Random isotopes in a harmonic fcc lattice: the zero-point energy

Atoms of mass 1 (A) and 2 (B) on an infinite fcc lattice with A atoms at the corners of cubes and B atoms on their faces move in three dimensions. A spring along the unit vector d costs ½K(d·(x_i − x_j))², with K = 1 to first neighbours (6 springs per atom). Independently, with probability 1/3, each A atom has its mass multiplied by 3.
Bound the quantum ground-state energy per atom, e, with ħ = 1.

Bounds and ranges, including those in percent, are rounded outwards (lower ends down, upper ends up). Gaps and other percentages come from the printed bounds.

Let ξ = 1 or 1/3 be the factor on an A atom's inverse mass, so that ξ_k = ⟨ξᵏ⟩ = 7/9, 19/27, 55/81, 163/243. With D the force-constant matrix in mass-weighted coordinates, e = ½ tr √D per atom. This is 2.258052 to 2.258661 if every ξ = 1, and 1.951505 to 1.951954 if every ξ = 1/3. It is jointly concave in the ξ's and, as a trace norm, jointly convex in their square roots. By Jensen's inequality, the uniform crystal with ξ = 7/9 gives e ≤ 2.17238, and that with ξ = 0.738 ≤ ⟨√ξ⟩² gives e ≥ 2.15523. With Φ the force constants, D has the spectrum of D′ = √Φ M⁻¹ √Φ, which is linear in the ξ's. Raising one ξ lowers D′^(−1/2), and with it the slope of e in any other, so e is also concave in the probability. Two pure domains thus give e ≥ 2/3 × 2.258052 + 1/3 × 1.951505 ≥ 2.15586.

At most μ₀ = 3 modes per atom can have ω > 0. The moments μ_k = tr Dᵏ per atom are sums over closed walks on the atoms. Staying has the matrix weight Σ K ddᵀ/m, and stepping along a spring −K ddᵀ/m. Using one A atom j times brings a factor ξ_j:
μ₁ = 9/2 + 3ξ₁ = 41/6
μ₂ = 21/2 + 3ξ₁ + 12ξ₂ = 383/18
μ₃ = 435/16 + (81/8)ξ₁ + 18ξ₂ + 48ξ₃ = 34699/432
μ₄ = 603/8 + (273/8)ξ₁ + 60ξ₂ + (3/2)ξ₁² + 96ξ₃ + 192ξ₄ = 109843/324

Now 2e sums ω over the modes, and μ_k sums ω²ᵏ. By Hölder's inequality, e ≤ ½√(μ₀μ₁) ≤ 2.2639 and e ≥ ½√(μ₁³/μ₂) ≥ 1.9362. Polynomials that are nonnegative for ω ≥ 0 and have no odd power beyond ω, summed over the modes, do better:
(ω − 1)²(ω − 2)²(ω² + 6ω + 11) = ω⁶ − 12ω⁴ + 75ω² − 108ω + 44 ≥ 0, so 216e ≤ 44μ₀ + 75μ₁ − 12μ₂ + μ₃, or e ≤ 2.1736.
ω(ω − 1.5)²(ω − 2)²(244ω³ + 1708ω² + 4309ω + 4116) = 244ω⁸ − 3194ω⁶ + 16155.25ω⁴ − 47655ω² + 37044ω ≥ 0, so 74088e ≥ 47655μ₁ − 16155.25μ₂ + 3194μ₃ − 244μ₄, or e ≥ 2.1018.

Such polynomials with n double roots need the moments up to μ_2n, and the best roots are Gauss nodes. The moments are exact, from an expansion in the fluctuations of ξ with the listed number of terms.
n | μ_2n/μ_(2n−1) | terms | e ≥ | e ≤ | gap/upper bound | seconds from n − 1 to n
2 | 4.22 | 4848 | 2.113 | 2.171 | 2.7% | 0.02
3 | 4.66 | 27432 | 2.1435 | 2.1599 | 0.76% | 0.07
4 | 4.83 | 126444 | 2.1506 | 2.1578 | 0.33% | 0.4
5 | 4.91 | 546420 | 2.1535 | 2.1571 | 0.17% | 2
6 | 4.96 | 2292876 | 2.15485 | 2.15667 | 0.084% | 12
The moments haven't caught up with the lower bound from uniform crystals, and 2.15586 ≤ e ≤ 2.15667.

The random mixture lies at most 0.038% above two pure domains. At other probabilities, with n = 5 or the domains for the lower bound:
probability | μ₁ | μ₂ | e ≥ | e ≤ | excess over domains
0.1 | 7.3 | 727/30 | 2.22739 (domains) | 2.22852 | at most 0.051%
0.25 | 7 | 67/3 | 2.18141 (domains) | 2.18255 | at most 0.053%
0.5 | 6.5 | 115/6 | 2.10477 (domains) | 2.10592 | at most 0.055%
0.75 | 6 | 16 | 2.02814 (domains) | 2.02922 | at most 0.054%
0.9 | 5.7 | 14.1 | 1.98215 (domains) | 1.98316 | at most 0.051%